First hole band in a continuum model of alternately twisted trilayer MoTe₂ at 3.7°

Take a moiré period of 5.5 nm and a mass of 0.6 mₑ, rounded so that a wave p = (h, j), in reciprocal vectors 60° apart, costs 110|p|² = 110(h² + hj + j²) meV. Summing over g = (1, 0), (−1, 1), (0, −1), and with illustrative couplings, one valley's holes see −22 Σ cos(g·r + 75°) in layer 1, −44 Σ cos(g·r − 75°) in layer 2 and −22 Σ cos(g·r + 75°) in layer 3. Tunnelling out of layer 2 multiplies by −18 Σ exp(iq·r), over q = (−1/3, −1/3), (2/3, −1/3), (−1/3, 2/3). Bloch vector k has p = k + G + K in layers 1 and 3 and k + G − K in layer 2, with K = (1/3, 1/3). G is any reciprocal vector. With bands E₁(k) ≤ E₂(k) ≤ …, bound the first one's width W and the gap Δ = min E₂ − max E₁, and test whether the band is topological.

Bounds not marked as approximate are rounded outwards (lower ones down, upper ones up), scaled squared distances up and margins down. Percentages and bounds on W and Δ come from the printed numbers.

The potential is at least −93.4 and the tunnelling at most 76.4 in norm, so H ≥ 110|p|² − 169.8. Using that on the waves beyond a cutoff, in the Schur complement, gives a lower matrix to set against Ritz's. At Γ and ±K, combine each wave with its turns by 120°, which takes (1, 0) to (−1, 1), and by 240°, weighted by 1, ωᵐ and ω²ᵐ, with ω = exp(2πi/3). H conserves this rotation index m, and the waves with |p|² ≤ 1/3 give these small matrices:

k | m | layer: diagonal entry | size of coupling | lowest level ≤ | with more waves
Γ | 0 | 1: 110/3 − 22 cos 75° ≈ 30.97; 2: 110/3 − 44 cos 75° ≈ 25.28; 3: 110/3 − 22 cos 75° ≈ 30.97 | 36, 36 | −22.8 | [−31.4, −31.3]
Γ | 1 | 1: 110/3 − 22 cos 195° ≈ 57.92; 2: 110/3 − 44 cos 195° ≈ 79.17; 3: 110/3 − 22 cos 195° ≈ 57.92 | 18, 18 | 41.0 | [14.9, 15.0]
Γ | 2 | 1: 110/3 − 22 cos 315° ≈ 21.11; 2: 110/3 − 44 cos 315° ≈ 5.55; 3: 110/3 − 22 cos 315° ≈ 21.11 | 18, 18 | −13.2 | [−18.0, −17.9]
K | 0 | 1: 110/3 − 22 cos 75° ≈ 30.97; 2: 0; 3: 110/3 − 22 cos 75° ≈ 30.97 | 18√3, 18√3 | −31.2 | [−46.6, −46.5]
K | 1 | 1: 110/3 − 22 cos 315° ≈ 21.11; 3: 110/3 − 22 cos 315° ≈ 21.11 | 0 | 21.2 | [7.5, 7.6]
K | 2 | 1: 110/3 − 22 cos 195° ≈ 57.92; 3: 110/3 − 22 cos 195° ≈ 57.92 | 0 | 58.0 | [25.7, 25.8]
−K | 0 | 1: 0; 2: 110/3 − 44 cos 75° ≈ 25.28; 3: 0 | 18√3, 18√3 | −33.2 | [−42.4, −42.3]
−K | 1 | 2: 110/3 − 44 cos 315° ≈ 5.55 | – | 5.6 | [−12.7, −12.6]
−K | 2 | 2: 110/3 − 44 cos 195° ≈ 79.17 | – | 79.2 | [31.0, 31.1]

In the whole zone |k| ≤ 1/√3, and one lower matrix serves for all levels below 9 if the omitted waves lie higher:

waves | omitted waves at least | upper − lower for E₁ and E₂ at the corners
36 | 110(√(13/3) − 1/√3)² − 169.8 ≈ 79 | up to about 5.5
63 | 110(√(19/3) − 1/√3)² − 169.8 ≈ 244 | up to about 0.092
108 | 110(√(31/3) − 1/√3)² − 169.8 ≈ 595 | up to about 0.00046

The rotations and a mirror with complex conjugation leave 1/6 of the zone, a triangle with corners Γ = (0, 0), K′ = (2/3, −1/3) and K = (1/3, 1/3) (K′ is equivalent to −K). Cut it into cells, and let μ ≤ E₁ be the lower matrix's least eigenvalue. For any point c, μ − 110|k − c|² is concave in k, so its least value at the corners bounds the whole cell. With rounded entries, four triangles give E₁ ≥ −50.4:

corners | μ there | c | 110 × squared distance to c | least difference
Γ, (1/3, −1/6), (1/6, 1/6) | −31.4, −39.4, −41.5 | (0.23, 0.04) | 7.1, 3.6, 1.4 | −43.0
(1/6, 1/6), (1/3, −1/6), K | −41.5, −39.4, −46.6 | (0.33, 0.15) | 2.7, 11.0, 3.8 | −50.4
(1/3, −1/6), (1/2, 0), K | −39.4, −43.6, −46.6 | (0.33, 0.15) | 11.0, 2.9, 3.8 | −50.4
(1/3, −1/6), K′, (1/2, 0) | −39.4, −42.4, −43.6 | (0.55, −0.14) | 5.9, 3.2, 1.7 | −45.6

From above, freeze each cell's lowest state at its centre. Its energy is convex in k, so the corners prove E₁ ≤ −27.7:

corners | frozen state's energy there
Γ, (1/6, −1/12), (1/6, 1/6) | −27.7, −32.5, −37.7
(1/6, −1/12), (1/3, −1/6), (1/6, 1/6) | −33.3, −36.7, −36.4
(1/6, 1/6), (1/3, −1/6), K | −40.7, −30.1, −42.6
(1/3, −1/6), K′, K | −35.6, −34.0, −33.3

E₂ is bounded from below like E₁, after adding to the lower matrix a large multiple of the projector on the centre's lowest state, which has rank one. Conversely, E₁ ≤ −46.548 at K, E₁ ≥ −31.381 at Γ and E₂ ≤ −17.995 at Γ, so Δ ≤ 13.386 and W ≥ 15.167. The slack is the distance to that, as a share of it. Now bisect the worst cell repeatedly, each half keeping its parent's bound if that is better. Here the corner values and distances aren't rounded.

triangles, at most | min E₁ ≥ | max E₁ ≤ | min E₂ ≥ | W ≤ | slack | time
4 | −50.3 | −27.7 | −20.3 | 22.6 | 49% | 0.3 s
16 | −46.576 | −31.355 | −18.000 | 15.221 | 0.36% | 1.2 s

So 15.167 ≤ W ≤ 15.221 and 13.355 ≤ Δ ≤ 13.386 meV. The band is isolated, with Δ/W ≥ 0.87, and has m = 0, 0 and 0 at Γ, K and −K. Up to sign, their sum is the Chern number modulo 3, so that is a multiple of 3, perhaps zero.

As the bias (half of which is added to layer 1, and half taken from the last layer) varies from its 0 meV, these are the lowest state's m and the least margin by which it lies below the next:

bias | Γ | K | −K
0 | 0, by 13 | 0, by 54 | 0, by 29
5 | 0, by 13 | 0, by 53 | 0, by 29
15 | 0, by 13 | 0, by 50 | 0, by 30
40 | 0, by 13 | 0, by 41 | 0, by 35
80 | 0, by 11 | 0, by 27 | 0, by 47